Frustrating spins 5/2 on an offset stack of two triangles

All 6 sites have spin s = 5/2. H = Σ J Sᵢ·Sⱼ over 9 bonds:
J = 4 on 1–2, 2–3, 2–4, 3–5, 4–5, 5–6
J = −1 on 3–4
J = x on 1–3, 4–6
As x rises from 0, bound the first point x* at which the ground state's total spin changes.

Bounds are rounded outwards (lower ones down, upper ones up), and the intercepts and slopes of the states' lines are rounded up. Percentages come from the printed bounds.

Write H = A + xB. For x ≤ 0, Lieb–Mattis applies to the sublattices {1,3,4,6} and {2,5}, of spins 4×5/2 = 10 and 2×5/2 = 5, so S = 5. Let E be the lowest energy with S = 5, and F that of the other 15 sectors. Certified diagonalization (0.4 s) gives, at x = 0:
S | multiplets | energy ≥ | slope ⟨B⟩ ≤
1 | 315 | −143.935 | 1.692
2 | 475 | −152.315 | 4.313
3 | 575 | −160.222 | 6.923
4 | 609 | −167.740 | 9.542
5 | 581 | −174.922 | 12.175
6 | 505 | −157.419 | 12.058
7 | 405 | −136.949 | 11.929
8 | 300 | −113.443 | 11.805
The 8 sectors left out have energy ≥ −134.907.

Split B into solvable pieces:
  S₁·S₃ ≥ −(5/2)×(5/2 + 1) = −8.75; likewise S₄·S₆
So B ≥ −2×8.75 = −17.5. By Weyl, F ≥ −167.74 − 17.5x while E's state at x = 0 gives E ≤ −174.921 + 12.175x, so x* ≥ 7.181/29.675 ≥ 0.241.

E and F are concave, so they lie above their chords and below their states' lines ⟨A⟩ + x⟨B⟩. The spin holds while one of E's lines is under F's chords, and has changed once one of F's lines is under E's chords. A coarse scan first finds the spin changed at x = 3, so start there.
x = 3: E ≥ −139.163 with line −173.376 + 11.405x, and F ≥ −147.964 (S = 1) with line −136.393 − 3.856x.
  −174.921 + 12.175x minus F's chord is −7.181 at 0 and 9.568 at 3, so x* ≥ 3×7.181/16.749 ≥ 1.28.
  −136.393 − 3.856x minus E's chord is 38.529 at 0 and −8.798 at 3, so x* ≤ 3×38.529/47.327 ≤ 2.45.
x = 2: E ≥ −150.831 with line −174.545 + 11.858x, and F ≥ −150.28 (S = 4) with line −166.191 + 7.957x.
  [0, 2] is safe: at worst, at 2, −150.829 < −150.280.
  −174.545 + 11.858x minus F's chord is −0.549 at 2 and 8.993 at 3, so x* ≥ 2 + 1×0.549/9.542 ≥ 2.057.
  −166.191 + 7.957x minus E's chord is 0.554 at 2 and −3.157 at 3, so x* ≤ 2 + 1×0.554/3.711 ≤ 2.150.
x = 2.2: E ≥ −148.466 with line −174.419 + 11.798x, and F ≥ −148.704 (S = 4) with line −165.88 + 7.809x.
  −174.419 + 11.798x minus F's chord is −0.543 at 2 and 0.2406 at 2.2, so x* ≥ 2 + 0.2×0.543/0.7836 ≥ 2.1385.
  −165.88 + 7.809x minus E's chord is 0.569 at 2 and −0.2342 at 2.2, so x* ≤ 2 + 0.2×0.569/0.8032 ≤ 2.1417.

So 2.1385 ≤ x* ≤ 2.1417. The width is 0.15% of the lower end, and Weyl's bound reached 11% of that end. To first order in x, S = 4 would cross at (−167.74 + 174.922)/(12.175 − 9.542) ≈ 2.73. Classical spins start to cant near 2.11. Further diagonalization finds a ground state with S = 4 at x = 2.15; S = 1 at x = 3; S = 0 at x = 5; S = 2 at x = 10.